Ising frustrated two-leg ladder, with J₁, J₂, J₃, J₄ and h

Each cell of an infinite frustrated two-leg ladder has spins a and b, each ±1. A prime marks a spin of the previous cell. The energy is the sum over cells of w = J₁ab + J₂(aa′ + bb′) + J₃(ab′ + ba′) + J₄aba′b′ − h(a + b). Bound the least energy per cell, E₀, over all sequences, for (J₁, J₂, J₃, J₄, h) = (2, 3, 1, −2, 7), (−1, 6, 1, 3, 10) and (3, −2, 3, 1, 9).

Write a cell (a, b) as U = ++, X = +−, Y = −+ or D = −−. A sequence is a walk v → v′ on 4 states, the last cell, and w(x) is the cost of appending x. For any function u, u(v′) − u(v) telescopes, so E₀ ≥ min [w + u(v′) − u(v)] over all steps. Any cycle's mean cost is an upper bound, and the best u reaches the minimum mean cycle.

For (2, 3, 1, −2, 7), no step is cheaper than appending U to D, so E₀ ≥ 2 − 6 − 2 − 2 − 14 = −22. Let fₖ(v) = min [w + fₖ₋₁(v′)], with f₀ = 0, be the least cost of k steps from v.

v | w(U) | w(X) | w(Y) | w(D) | f₁ | f₂ | f₃ | f₄
U | −6 | 0 | 0 | 6 | −6 | −16 | −22 | −32
X | −10 | 0 | −8 | 18 | −10 | −18 | −26 | −34
Y | −10 | −8 | 0 | 18 | −10 | −18 | −26 | −34
D | −22 | 0 | 0 | 22 | −22 | −28 | −38 | −44

Cutting the walk into free pieces of k steps gives E₀ ≥ min fₖ/k = −22, −14, −38/3, −11. Karp's algorithm finds the cycle (UD), which gives E₀ ≤ −8, leaving gaps of 47%, 20%, 16%, 10%. Gaps are relative to the full range of the energy per cell, from the minimum to the maximum mean cycle, 30. Take u = min [fₖ + 8k] over k = 0 to 4. Then no excess Δ = w + u(v′) − u(v) + 8 is negative:

v | u | Δ(U) | Δ(X) | Δ(Y) | Δ(D)
U | 0 | 2 | 6 | 6 | 0
X | −2 | 0 | 8 | 0 | 14
Y | −2 | 0 | 0 | 8 | 14
D | −14 | 0 | 20 | 20 | 30

Δ vanishes along D → U → D, which repeats (UD), so E₀ = J₁ − 2J₂ − 2J₃ + J₄ = −8. The only other such cycle, (XY), shares no state with it, so there is no residual entropy. Now vary h ≥ 0 alone. As E₀ is concave, certificates at the crossings and limits (not shown) prove the whole table.

a ground state | E₀ | range
(UD) | −8 | 0 ≤ h ≤ 8
(U) | 8 − 2h | h ≥ 8

For (−1, 6, 1, 3, 10), no step is cheaper than appending U to D, so E₀ ≥ −1 − 12 − 2 + 3 − 20 = −32.

v | w(U) | w(X) | w(Y) | w(D) | f₁ | f₂ | f₃ | f₄
U | −4 | −2 | −2 | 8 | −4 | −26 | −32 | −52
X | −24 | 14 | −6 | 16 | −24 | −30 | −50 | −56
Y | −24 | −6 | 14 | 16 | −24 | −30 | −50 | −56
D | −32 | −2 | −2 | 36 | −32 | −36 | −58 | −64

So E₀ ≥ min fₖ/k = −32, −18, −58/3, −16. Karp's algorithm finds the cycle (UX), which gives E₀ ≤ −13, leaving gaps of 39%, 10%, 13%, 6.1%. Gaps are relative to the full range, 49. Take u = min [fₖ + 13k] over k = 0 to 4. Then no excess Δ = w + u(v′) − u(v) + 13 is negative:

v | u | Δ(U) | Δ(X) | Δ(Y) | Δ(D)
U | 0 | 9 | 0 | 0 | 2
X | −11 | 0 | 27 | 7 | 21
Y | −11 | 0 | 7 | 27 | 21
D | −19 | 0 | 19 | 19 | 49

Δ vanishes along X → U → X, which repeats (UX), so E₀ = −J₄ − h = −13. Other cycles, such as (UY), have no excess either. In all, 4 steps on 3 states lie on such cycles. The largest eigenvalue of their adjacency matrix is the root 1.4142 of x² − 2, whose logarithm, 0.347, is the residual entropy per cell. Now vary h ≥ 0 alone.

a ground state | E₀ | range
(UD) | −12 | 0 ≤ h ≤ 9
(UX) | −3 − h | 9 ≤ h ≤ 19
(U) | 16 − 2h | h ≥ 19

For (3, −2, 3, 1, 9), no step is cheaper than appending U to X, so E₀ ≥ 3 − 1 − 18 = −16.

v | w(U) | w(X) | w(Y) | w(D) | f₁ | f₂ | f₃ | f₄
U | −12 | −4 | −4 | 20 | −12 | −24 | −36 | −48
X | −16 | −12 | 8 | 20 | −16 | −28 | −40 | −52
Y | −16 | 8 | −12 | 20 | −16 | −28 | −40 | −52
D | −16 | −4 | −4 | 24 | −16 | −28 | −40 | −52

So E₀ ≥ min fₖ/k = −16, −14, −40/3, −13. Karp's algorithm finds the cycle (U), which gives E₀ ≤ −12, leaving gaps of 11%, 5.6%, 3.7%, 2.8%. Gaps are relative to the full range, 36. Take u = min [fₖ + 12k] over k = 0 to 4. Then no excess Δ = w + u(v′) − u(v) + 12 is negative:

v | u | Δ(U) | Δ(X) | Δ(Y) | Δ(D)
U | 0 | 0 | 4 | 4 | 28
X | −4 | 0 | 0 | 20 | 32
Y | −4 | 0 | 20 | 0 | 32
D | −4 | 0 | 8 | 8 | 36

Δ vanishes along U → U, which repeats (U), so E₀ = J₁ + 2J₂ + 2J₃ + J₄ − 2h = −12. The only other such cycles, (X) and (Y), share no state with it or each other, so there is no residual entropy. Now vary J₂ alone.

a ground state | E₀ | range
(U) | 2J₂ − 8 | J₂ ≤ −1
(UX) | −10 | −1 ≤ J₂ ≤ 4
(UD) | −2 − 2J₂ | J₂ ≥ 4